Ground-state bootstrap of two coupled Kerr oscillators and one linear mode with one-photon driving

Bosonic modes a, b and c have, with no cut-off on the number of quanta,
  H = a†²a² − a†a + b†²b² − b†b + c†c + (c† + c) − 0.25(a†b + b†a) − 0.25(b†c + c†b) − 0.25(a†c + c†a).
Bound its lowest eigenvalue E₀ on both sides.

Bounds, including derived ones, are rounded outwards (lower ones down, upper ones up). Widths and growth factors come from the printed numbers.

Means are taken in a ground state, averaged over (a, b) → (b, a) and complex conjugation, so they are real. The equations of motion are
  [a, H] = 2a†a² − a − 0.25b − 0.25c
  [b, H] = 2b†b² − 0.25a − b − 0.25c
  [c, H] = −0.25a − 0.25b + c + 1
Stationarity, ⟨[O, H]⟩ = 0, gives
  O = a: 2⟨a†a²⟩ − ⟨a⟩ − 0.25⟨b⟩ − 0.25⟨c⟩ = 0
  O = c: −0.25⟨a⟩ − 0.25⟨b⟩ + ⟨c⟩ + 1 = 0
  O = a²: 4⟨a†a³⟩ − 0.5⟨ab⟩ − 0.5⟨ac⟩ = 0
  O = ab: 2⟨a†a²b⟩ + 2⟨b†ab²⟩ − 0.25⟨a²⟩ − 2⟨ab⟩ − 0.25⟨ac⟩ − 0.25⟨b²⟩ − 0.25⟨bc⟩ = 0
  O = c²: −0.5⟨ac⟩ − 0.5⟨bc⟩ + 2⟨c²⟩ + 2⟨c⟩ = 0
No operator lowers the ground energy, so ⟨O†[H, O]⟩ ≥ 0:
  O = a: −2⟨a†²a²⟩ + ⟨a†a⟩ + 0.25⟨b†a⟩ + 0.25⟨c†a⟩ ≥ 0
  O = a†: 2⟨a†²a²⟩ + 3⟨a†a⟩ − 0.25⟨b†a⟩ − 0.25⟨c†a⟩ − 1 ≥ 0
  O = c: 0.25⟨c†a⟩ + 0.25⟨c†b⟩ − ⟨c†c⟩ − ⟨c⟩ ≥ 0
  O = c†: −0.25⟨c†a⟩ − 0.25⟨c†b⟩ + ⟨c†c⟩ + ⟨c⟩ + 1 ≥ 0
  O = a†a: 0.25⟨b†a⟩ + 0.25⟨c†a⟩ ≥ 0
  O = a†b: 2⟨a†²b†a²b⟩ − 2⟨a†b†²ab²⟩ + 0.25⟨a†b†a²⟩ + 4⟨a†b†ab⟩ + 0.25⟨a†c†ab⟩ − 0.25⟨b†²ab⟩ − 0.25⟨b†c†ab⟩ − 2⟨b†²b²⟩ + 0.25⟨b†a⟩ + 0.25⟨c†b⟩ ≥ 0

By themselves, squares O†O with O above weight 2 add nothing, since their leading terms can't cancel. They count in the rows that impose both ⟨O†O⟩ ≥ 0 and ⟨O†[H, O]⟩ ≥ 0. The weights are 1 for a and b and 2 for c. The table has the least and greatest ⟨H⟩ that the constraints allow, for all O up to a weight, from exactly checked semidefinite duals. The width between them is relative to 0.998, the best upper bound's gain over the best coherent state, whose energy is about −2.816.

constraints | free moments | lower | upper | width | seconds
squares only | 32 | −3.857 | none | — | 0.05
both, weight 2 | 42 | −3.857 | −1.836 | 2.0 | 0.1
both, weight 3 | 146 | −3.827 | −3.470 | 0.36 | 8
both, weight 4 | 363 | −3.813783942 | −3.81378352 | 4.2×10⁻⁷ | 64

A trial state with 18 oscillator states a mode gives E₀ ≤ −3.813783940. With constraints left out at weight 3, each bound's distance from the opposite end of the best interval, [−3.813783942, −3.813783940], grows by the factor in brackets:

restriction | lower | upper
O above weight 2 only annihilates | −3.855 (×3.1) | −1.892 (×5.6)
O above weight 2 has at most one creation operator | −3.833 (×1.5) | −1.979 (×5.3)
no O above weight 2 mixes modes | −3.839 (×1.9) | −2.712 (×3.2)
⟨O†[H, O]⟩ ≥ 0 only to weight 2, stationarity kept | −3.828 (×1.1) | −2.005 (×5.3)
⟨O†O⟩ only to weight 2 | −3.852 (×2.9) | −3.019 (×2.3)

With ⟨H⟩ at most the trial state's energy, the constraints bound other means, beside uncertified values.

mean of | certified at weight 3 | an optimum with squares only
a†a | [1.157, 1.204] | 1.19
c†c | [1.973, 2.040] | 2.01
a†²a² | [0.475, 0.544] | 0.50
a† + a | [−1.68, −1.56] | −1.59
a†² + a² | [0.652, 0.724] | 0.62
a†b + b†a | [1.63, 1.77] | 1.72
a†b† + ab | [1.04, 1.19] | 1.01
a†b†ab | [1.26, 1.38] | 1.35

The best coherent state, rounded to a = −0.9, b = −0.9 and c = −1.5, gives E₀ ≤ −2.812. On the Fock states |1, 1, 0⟩, |1, 1, 1⟩, |1, 1, 2⟩, |1, 1, 3⟩, |1, 2, 1⟩,
  H = [−2, 1, 0, 0, 0; 1, −1, √2, 0, 0; 0, √2, 0, √3, −0.5; 0, 0, √3, 1, 0; 0, 0, −0.5, 0, 0],
and the vector (1, −0.97, 0.64, −0.28, 0.11) gives E₀ ≤ −2.96. The ratio ⟨a†²a²⟩/⟨a†a⟩² is in [0.327, 0.407], so the number distribution is narrower than Poisson's.